Four protons and six neutrons in the 0g9/2 shell with a schematic force: bounds on the lowest I = 8, T = 1 level

Four protons and six neutrons occupy one j = 9/2 orbit, a finite basis of 20 states. In MeV,
H = 2 n₀ + n₁ − 3 n₂ − 2 n₃ + n₄ + 3 n₅ + n₆ − 2 n₇ + 3 n₈ + n₉,
where n_J counts the pairs of angular momentum J = 0, …, 9 (isospin 1 for even J, 0 for odd). Bound E, the lowest of the 148 levels with total spin I = 8 and isospin T = 1.

Bounds are rounded outwards (lower ones down, upper ones up), and the certificate's collected terms down. Gaps and percentages come from the printed numbers.

⟨H⟩ depends only on the mean n_J ≥ 0, so minimizing it under any conditions that every state obeys bounds E from below. There are 10·9/2 = 45 pairs, so E ≥ 45·(−3) = −135. Written as a sum over pairs, T² fixes Y = n₀ + n₂ + n₄ + n₆ + n₈ at T(T + 1)/2 + 3·10·8/8 = 31. Likewise I² fixes X = 2 n₁ + 6 n₂ + 12 n₃ + 20 n₄ + 30 n₅ + 42 n₆ + 56 n₇ + 72 n₈ + 90 n₉ at I(I + 1) + 10·8·j(j + 1) = 72 + 1980 = 2052. These sum rules give −23.91, at n₂ = 240/11, n₈ = 101/11 and n₉ = 14.

The square of the rank-k multipole operator (k = 2, …, 9) can't be negative. Recoupled into pairs, it is G_k = 10 + 2 Σ R_k(J) n_J ≥ 0, with R_k(J) = −10(−1)^J{9/2 9/2 J; 9/2 9/2 k} (a 6j symbol). The isovector one (k ≥ 1) is G′_k = 30 + 2 (Σ_(J even) − 3 Σ_(J odd)) R_k(J) n_J ≥ 0. The SO(5) quasi-spin Casimir gives n₀ = [(10 − v)(16 − v)/4 + t(t + 1) − 2]/10 at seniority v and reduced isospin t. State counting allows (v, t) = (2, 1), (4, 2), (4, 1), (4, 0) and (6, 2), with n₀ = 14/5, 11/5, 9/5, 8/5 and 7/5, and three more, down to 1/5, so 1/5 ≤ n₀ ≤ 14/5.

Of these 19 inequalities the minimum violates six. Each step imposes the violated one that raises the bound most. Only the closest runners-up are named, and bounds come from the unrounded minima.
1. G₉ = 10 − (92378 n₀ − 75582 n₁ + 50388 n₂ − 27132 n₃ + 11628 n₄ − 3876 n₅ + 969 n₆ − 171 n₇ + 19 n₈ − n₉)/46189 is −13.8 there. Imposing G₉ ≥ 0 gives E ≥ −13.63, at n₂ ≈ 8.97, n₆ ≈ 12.39, n₇ = 14 and n₈ ≈ 9.63. In its place, G₃ (which was −6.0) would give −20.36, G₆ (which was −12) would give −22.74 and G′₁ (which was −69) would give −22.78.
2. G′₆ = 30 + (858 n₀ − 390 n₁ − 416 n₂ + 480 n₃ + 328 n₄ − 312 n₅ − 365 n₆ − 741 n₇ − 75 n₈ − 27 n₉)/429 is −15.1 there. Imposing G′₆ ≥ 0 gives E ≥ −6.53, at n₂ ≈ 11.06, n₃ ≈ 3.56, n₆ ≈ 2.57, n₇ ≈ 10.44 and n₈ ≈ 17.36. In its place, G₂ (which was −7.4) would give −10.21, G′₅ (which was −9.2) would give −10.91 and G₆ (which was −2.9) would give −11.01.
3. G₃ = 10 − (6006 n₀ + 4550 n₁ + 2093 n₂ − 555 n₃ − 2429 n₄ − 2709 n₅ − 1120 n₆ + 1568 n₇ + 2940 n₈ − 1764 n₉)/3003 is −18.5 there. Imposing G₃ ≥ 0 gives E ≥ −4.50, at n₂ ≈ 10.23, n₃ ≈ 2.40, n₆ ≈ 12.46, n₇ ≈ 5.99, n₈ ≈ 8.30 and n₉ ≈ 5.61. In its place, G′₅ (which was −9.6) would give −5.22.
4. G₆ = 10 + (858 n₀ + 130 n₁ − 416 n₂ − 160 n₃ + 328 n₄ + 104 n₅ − 365 n₆ + 247 n₇ − 75 n₈ + 9 n₉)/429 is −9.3 there. Imposing G₆ ≥ 0 gives E ≥ −1.60, at n₂ ≈ 8.56, n₃ ≈ 0.879, n₄ ≈ 3.99, n₆ ≈ 9.65, n₇ ≈ 9.11, n₈ ≈ 8.80 and n₉ ≈ 4.01. In its place, G′₁ (which was −5.6) would give −2.89.
5. G′₁ = 30 − (198 n₀ − 570 n₁ + 174 n₂ − 450 n₃ + 118 n₄ − 234 n₅ + 30 n₆ + 78 n₇ − 90 n₈ + 486 n₉)/99 is −7.6 there. Imposing G′₁ ≥ 0 gives E ≥ 0.42, at n₂ ≈ 7.61, n₃ ≈ 1.34, n₄ ≈ 3.80, n₆ ≈ 10.50, n₇ ≈ 9.43, n₈ ≈ 9.09 and n₉ ≈ 3.23. In its place, n₀ ≥ 1/5 would give −0.74.
6. G′₅ = 30 − (858 n₀ − 1014 n₁ − 247 n₂ + 1161 n₃ − 17 n₄ − 1017 n₅ + 104 n₆ + 1128 n₇ + 204 n₈ + 108 n₉)/429 is −1.6 there. Imposing G′₅ ≥ 0 gives E ≥ 1.65, at n₂ ≈ 7.75, n₃ ≈ 1.21, n₄ ≈ 3.75, n₅ ≈ 0.277, n₆ ≈ 10.27, n₇ ≈ 9.23, n₈ ≈ 9.23 and n₉ ≈ 3.27. In its place, n₀ ≥ 1/5 would give 1.19.
7. Imposing n₀ ≥ 1/5 gives E ≥ 2.88, at n₀ = 1/5, n₂ ≈ 7.55, n₃ ≈ 1.17, n₄ ≈ 3.46, n₅ ≈ 0.379, n₆ ≈ 10.75, n₇ ≈ 9.16, n₈ ≈ 9.05 and n₉ ≈ 3.29.
Now all 19 hold, and G₉ is no longer tight. For a certificate, subtract the conditions with rounded multipliers, collect terms, and give all 45 pairs the lowest coefficient:
H ≥ H − 0.1434 G′₆ − 0.9849 G₃ − 0.7695 G₆ − 0.5531 G′₁ − 0.7792 G′₅ − 6.159 (n₀ − 1/5) − 2.001 (Y − 31) − 0.07419 (X − 2052)
≥ 153.6856 − 3.3514 n₀ − 2.7852 n₁ − 3.3510 n₂ − 3.3512 n₃ − 3.3511 n₄ − 3.3510 n₅ − 3.3511 n₆ − 3.3512 n₇ − 3.3512 n₈ − 3.3514 n₉
≥ 153.6856 − 45·3.3514 ≥ 2.87. The unrounded certificate, which isn't printed, proves the stronger 2.88.
Leaving out one group at a time, the linear program falls to −12.93 without the odd-rank G_k, to −3.37 without the G′_k, to −1.88 without the even-rank G_k and to 1.65 without seniority.

Trial states in this sector bound E from above. One of greatest G₂, with n_J ≈ 1.32, 1.21, 5.36, 1.98, 6.49, 1.91, 6.41, 2.50, 11.41, 6.40, gives E ≤ 38.08. The best I = 8, T = 1 vector in 1,323 determinants (0.1 s), with n_J ≈ 0.21, 0.53, 5.68, 2.22, 6.23, 1.66, 7.94, 4.96, 10.95, 4.62, gives E ≤ 26.20. The best vector's excess of 23.33 MeV over 2.87 comes from the certificate's terms (multiplier times value in the unrounded state), led by 0.7792·11.0 for G′₅ (37%), 0.5531·10.2 for G′₁ (24%), 0.9849·4.13 for G₃ (17%), 0.7695·3.69 for G₆ (12%) and 0.1434·12.9 for G′₆ (8%).

For O of the form a†a†a† (T1) or a†a†a (T2), the three-body terms of O†O + OO† ≥ 0 cancel, which leaves 49 matrix conditions on the n_J, of size ≤ 10. Step 7 violates 29, above all T2 at rank 7/2 and isospin 1/2. That one implies 71 n₀ + 157 n₁ − 22 n₂ + 41 n₃ + 35 n₄ + 66 n₅ − 23 n₆ − 20 n₇ + 3 n₈ − 2 n₉ ≥ 0, where step 7 has −368, and this cut alone gives 10.74. With all 49, a minimum (uncertified) has n_J ≈ 0.20, 0.50, 6.09, 1.96, 6.31, 1.11, 7.94, 5.70, 10.46, 4.73.
conditions | E ≥ | gap | time
sum rules | −23.91 | 279% | <1 ms
linear program | 2.88 | 130% | 3 ms
+ T1 | 15.67 | 59% | 40 ms
+ T2 | 21.01 | 29% | 0.1 s
Gaps to the upper bound are shares of the 17.93 MeV of binding below 44.13, the mean energy of all T = 1 states. So 21.01 ≤ E ≤ 26.20 MeV, with the lower bound from the T2 row, whose own certificate isn't printed.

Nearby spins have these numbers of levels, two lower bounds and upper bound.
I | levels | linear program | + T1, T2 | E ≤
4 | 129 | −0.98 | 17.44 | 24.21
5 | 129 | −0.24 | 18.08 | 25.85
6 | 150 | 0.66 | 18.89 | 24.39
7 | 139 | 1.69 | 19.87 | 25.86
8 | 148 | 2.88 | 21.01 | 26.20
9 | 129 | 4.22 | 22.31 | 29.04
10 | 127 | 5.70 | 23.76 | 29.27
11 | 104 | 7.33 | 25.36 | 30.54
A further trial vector, of unrestricted spin, puts the lowest T = 1 level at or below 23.54. Run on all 25 possible spins, listed or not, the linear program leaves I ≤ 18 for it, the least bound among the rest being 26.27 at I = 19. Adding T1 and T2 leaves I ≤ 9, the least bound among the rest being 23.76 at I = 10.